Anharmonic zero-point energy of singlet HGeI

In dimensionless normal coordinates q ∈ ℝ³, without rotational and Coriolis terms, model singlet HGeI by H = Σωᵢ(pᵢ² + qᵢ²)/2 + V₃ + V₄ + 0.8Σqᵢ⁶, with pᵢ = −i∂ᵢ. In cm⁻¹, ω₁ = 1877 (Ge–H stretch), ω₂ = 655 (bend) and ω₃ = 227 (Ge–I stretch), and

V₃ = −189q₁³ − 28q₁²q₂ + 165q₁q₂² − 14q₂³ − 18q₂²q₃ − 8.4q₃³,
V₄ = 25q₁⁴ − 81q₁²q₂² − 0.64q₁²q₃² + 9q₂⁴ + 1.7q₂²q₃² + 0.48q₃⁴.

These are the leading terms, rounded, of a fit to B3LYP/def2-TZVPP gradients, and the sextic wall is added by hand. Bound the lowest eigenvalue E. All claims are about this model, not about experiment.

Bounds, including any figure marked "at least", are rounded outwards (lower ones down, upper ones up), and the threshold for t is rounded up. Widths and percentages come from the printed numbers.

The wall is needed. Without it, the potential along q = t(1, 1, 0) is 1266t² − 66t³ − 47t⁴, negative beyond t = 4.54, so a wave packet moved out there has arbitrarily low energy.

The harmonic ground state has energy 1379.5, plus ¾(25 + 9 + 0.48) + ¼(−81 − 0.64 + 1.7) = 5.875 from V₄ and 4.5 from the wall. So E ≤ 1389.875. At second order, V₃'s mean slopes lower this by 201²/3754 + 35²/1310 + 21.6²/454 = 12.72, and its three-quantum states by 7.14 (4.76 from q₁³). The result, 1370.02, is no bound.

For polynomials Wᵢ(q), ‖(∂ᵢ + Wᵢ)ψ‖² ≥ 0 says that pᵢ² ≥ ∂ᵢWᵢ − Wᵢ². So E ≥ L if the potential plus Σωᵢ(∂ᵢWᵢ − Wᵢ²)/2 − L is a sum of squares. A semidefinite program finds W and a Gram matrix of size 20, which are then made exact and checked. The slack is the distance from L to the best upper bound, 1370.82, relative to the 19.1 by which the harmonic state lies above that.

terms in Wᵢ | coefficients | L | slack | time
linear | 12 | 948.5 | 2210% | 100 ms
linear, and qᵢ², qᵢ³ | 18 | 1231.5 | 729% | 90 ms
any quadratic (without qᵢ³) | 30 | 1154.4 | 1130% | 100 ms
cubic in qᵢ and one other mode | 48 | 1367.5 | 17% | 100 ms
any cubic | 60 | 1367.7 | 16% | 200 ms

Ritz's method gives E ≤ 1377.44 with up to 2 quanta (10 states), 1370.91 with up to 4 quanta (35 states), 1370.84 with up to 6 quanta (84 states) and 1370.82 with up to 14 quanta (680 states).

The last certificate's largest terms are

W₁ ≈ 0.996q₁ − 0.098q₁² − 0.079 + 0.045q₂² − 0.023q₁q₂²
W₂ ≈ 0.995q₂ + 0.119q₁q₂ − 0.054q₁²q₂ − 0.039 − 0.022q₂q₃
W₃ ≈ 1.008q₃ − 0.069 − 0.035q₃² − 0.013q₂² + 0.012q₃³

To first order, −189q₁³ calls for 3·(−189)/5631 = −0.10 as the coefficient of q₁² in W₁; the optimum has −0.098. The dual program is a relaxation: it minimizes the energy over moments of q that obey just these inequalities. The next table gives the fall in L when one Wᵢ alone is kept linear, and uncertified moments for linear W / cubic W / the best Ritz state.

mode | loss | ⟨q⟩ | ⟨q²⟩ | ⟨q⁴⟩
1 (1877) | 200 | −0.005 / 0.107 / 0.104 | 0.717 / 0.531 / 0.525 | 10.94 / 0.79 / 0.85
2 (655) | 8.0 | 0.142 / 0.056 / 0.055 | 0.905 / 0.509 / 0.506 | 15.73 / 0.79 / 0.76
3 (227) | 3.5 | 0.088 / 0.090 / 0.086 | 0.550 / 0.499 / 0.492 | 0.98 / 0.75 / 0.71

Of the first row's slack, the second row (one-mode terms) removes 67%, and the fourth (those and pairs of modes) 99.21%. For this model of singlet HGeI, 1367.7 ≤ E ≤ 1370.82, a width of 0.23% of E. The harmonic value 1379.5 is too high by at least 8.6, and the second-order one is not excluded. With the wall raised from 0.8, the same methods give [1373.7, 1379.7] (width 6.0) at 2.4 and [1391, 1406] (width 15) at 8.

Gaps and ratios use the printed bounds unless stated. Intermediate decimals and uncertified values are each rounded from full precision, but the second-order result uses the printed terms. The final lower bound is the row 'any cubic', and needs its whole certificate, not just the terms printed.